A rank-one comparison for the transverse-field Ising model on two triangles that share a side

Each site has a spin ½ with Pauli matrices X, Y, Z, and a string is a product of these. Enclose the lowest eigenvalue E₀ of
  (a) H = −2Z₁Z₂ − 2Z₁Z₃ − 2Z₂Z₃ − 2Z₂Z₄ − 2Z₃Z₄ − 5X₁ − 5X₂ − 5X₃ − 5X₄
  (b) H = −2Z₁Z₂ − 2Z₁Z₃ − 2Z₂Z₃ − 2Z₂Z₄ − 2Z₃Z₄ − 6X₁ − 5X₂ − 5X₃ − 6X₄
  (c) H = 2Z₁Z₂ + 2Z₁Z₃ + 2Z₂Z₃ + 2Z₂Z₄ + 2Z₃Z₄ − 3X₁ − 3X₂ − 3X₃ − 3X₄

Bounds, including intermediate ones, are rounded outwards (lower ones down, upper ones up). Percentages come from the rounded numbers as printed.

(a) Write H = T + V, with T the field. Flipping all spins changes neither. In the Z basis and in binary order from all up, with the first spin kept up, V = −10, −2, 2, 2, 2, 2, 6, −2. Adding the two minima gives E₀ ≥ −20 − 10 = −30.

By Perron–Frobenius the ground state is even under that flip, and an even excitation of T's ground state φ reverses at least two X's. In the even sector, T's lowest level is −20 and its next is Δ = 2(5 + 5) = 20 higher, so there T ≥ −20|φ⟩⟨φ|. With D = V + 21.32, this gives H + 21.32 ≥ D − Δ|φ⟩⟨φ|. As D is positive, the right side is nonnegative just when ⟨φ|D⁻¹|φ⟩ ≤ 1/Δ, and φ weights all configurations equally. Counting equal values of V together, 8⟨φ|D⁻¹|φ⟩ is
  1/11.32 + 2/19.32 + 4/23.32 + 1/27.32 ≤ 0.4000 ≤ 8/20,
which proves E₀ ≥ −21.32.

For an upper bound, start from the state with X₁ = X₂ = X₃ = X₄ = 1. With c = cos θ and s = sin θ, U = exp(iθG/2) has U†PU = cP + i·sPG if P anticommutes with G. Apply U in turn for
  G = Z₃Y₄, c₁ = 40/41, s₁ = 9/41
  G = Y₂Z₃, c₂ = 40/41, s₂ = 9/41
  G = Y₁Z₃, c₃ = 40/41, s₃ = 9/41
  G = Y₂Z₄, c₄ = 40/41, s₄ = 9/41
Only products of the fixed strings have nonzero means in the starting state, so ⟨Z₁Z₂⟩ = s₂s₃c₄ + s₁c₂s₃s₄ = 162000/2825761, ⟨Z₁Z₃⟩ = s₃ = 9/41, ⟨Z₂Z₃⟩ = s₂c₄ + s₁c₂s₄ = 18000/68921, ⟨Z₂Z₄⟩ = s₁s₂c₄ + c₂s₄ = 18000/68921, ⟨Z₃Z₄⟩ = s₁ = 9/41, ⟨X₁⟩ = c₃ = 40/41, ⟨X₂⟩ = c₂c₄ − s₁s₂s₄ = 64871/68921, ⟨X₃⟩ = c₁c₂c₃ = 64000/68921, ⟨X₄⟩ = c₁c₄ = 1600/1681. This gives ⟨H⟩ = −2·(162000/2825761) − 2·(9/41) − 2·(18000/68921) − 2·(18000/68921) − 2·(9/41) − 5·(40/41) − 5·(64871/68921) − 5·(64000/68921) − 5·(1600/1681) ≤ −21.0236.

Hence −21.32 ≤ E₀ ≤ −21.0236, a gap of 29% of the trial energy's depth below the lowest level of the field alone (at −20). Numerically (uncertified) E₀ ≈ −21.2930, so the upper bound has 91% of the slack.

(b) Now V = −10, −2, 2, 2, 2, 2, 6, −2. Adding the two minima gives E₀ ≥ −22 − 10 = −32.

In the even sector, T's lowest level is −22 and its next is Δ = 2(5 + 5) = 20 higher, so there T ≥ −2 − 20|φ⟩⟨φ|. With D = V + 21.32, this gives H + 23.32 ≥ D − Δ|φ⟩⟨φ|. Then 8⟨φ|D⁻¹|φ⟩ is
  1/11.32 + 2/19.32 + 4/23.32 + 1/27.32 ≤ 0.4000 ≤ 8/20,
which proves E₀ ≥ −23.32.

For an upper bound, start from the state with X₁ = X₂ = X₃ = X₄ = 1. Apply U in turn for
  G = Y₂Z₃, c₁ = 40/41, s₁ = 9/41
  G = Y₁Z₂, c₂ = 40/41, s₂ = 9/41
  G = Z₂Y₄, c₃ = 40/41, s₃ = 9/41
  G = Y₃Z₄, c₄ = 40/41, s₄ = 9/41
Then ⟨Z₁Z₂⟩ = s₂ = 9/41, ⟨Z₁Z₃⟩ = s₁s₂c₄ + c₁s₂s₃s₄ = 162000/2825761, ⟨Z₂Z₃⟩ = s₁c₄ + c₁s₃s₄ = 18000/68921, ⟨Z₂Z₄⟩ = s₃ = 9/41, ⟨Z₃Z₄⟩ = s₁s₃c₄ + c₁s₄ = 18000/68921, ⟨X₁⟩ = c₂ = 40/41, ⟨X₂⟩ = c₁c₂c₃ = 64000/68921, ⟨X₃⟩ = c₁c₄ − s₁s₃s₄ = 64871/68921, ⟨X₄⟩ = c₃c₄ = 1600/1681. This gives ⟨H⟩ = −2·(9/41) − 2·(162000/2825761) − 2·(18000/68921) − 2·(9/41) − 2·(18000/68921) − 6·(40/41) − 5·(64000/68921) − 5·(64871/68921) − 6·(1600/1681) ≤ −22.9511.

Hence −23.32 ≤ E₀ ≤ −22.9511, a gap of 39% of the trial energy's depth below the lowest level of the field alone (at −22). Numerically E₀ ≈ −23.1781, so the upper bound has 62% of the slack.

(c) Now V = 10, 2, −2, −2, −2, −2, −6, 2. Adding the two minima gives E₀ ≥ −12 − 6 = −18.

In the even sector, T's lowest level is −12 and its next is Δ = 2(3 + 3) = 12 higher, so there T ≥ −12|φ⟩⟨φ|. With D = V + 13.27, this gives H + 13.27 ≥ D − Δ|φ⟩⟨φ|. Then 8⟨φ|D⁻¹|φ⟩ is
  1/7.27 + 4/11.27 + 2/15.27 + 1/23.27 ≤ 0.6665 ≤ 8/12,
which proves E₀ ≥ −13.27.

For an upper bound, start from the state with X₁ = X₂ = X₃ = X₄ = 1. Apply U in turn for
  G = Z₃Y₄, c₁ = 24/25, s₁ = −7/25
  G = Y₁Z₃, c₂ = 24/25, s₂ = −7/25
  G = Y₁Z₂, c₃ = 24/25, s₃ = −7/25
  G = Z₂Y₄, c₄ = 24/25, s₄ = −7/25
Then ⟨Z₁Z₂⟩ = c₂s₃ = −168/625, ⟨Z₁Z₃⟩ = s₂c₃ = −168/625, ⟨Z₂Z₃⟩ = 0, ⟨Z₂Z₄⟩ = c₁s₄ = −168/625, ⟨Z₃Z₄⟩ = s₁c₄ = −168/625, ⟨X₁⟩ = c₂c₃ = 576/625, ⟨X₂⟩ = c₃c₄ = 576/625, ⟨X₃⟩ = c₁c₂ = 576/625, ⟨X₄⟩ = c₁c₄ = 576/625. This gives ⟨H⟩ = 2·(−168/625) + 2·(−168/625) + 2·(−168/625) + 2·(−168/625) − 3·(576/625) − 3·(576/625) − 3·(576/625) − 3·(576/625) = −13.2096.

Hence −13.27 ≤ E₀ ≤ −13.2096, a gap of 5.0% of the trial energy's depth below the lowest level of the field alone (at −12). Numerically E₀ ≈ −13.2354, so the lower bound has 57% of the slack.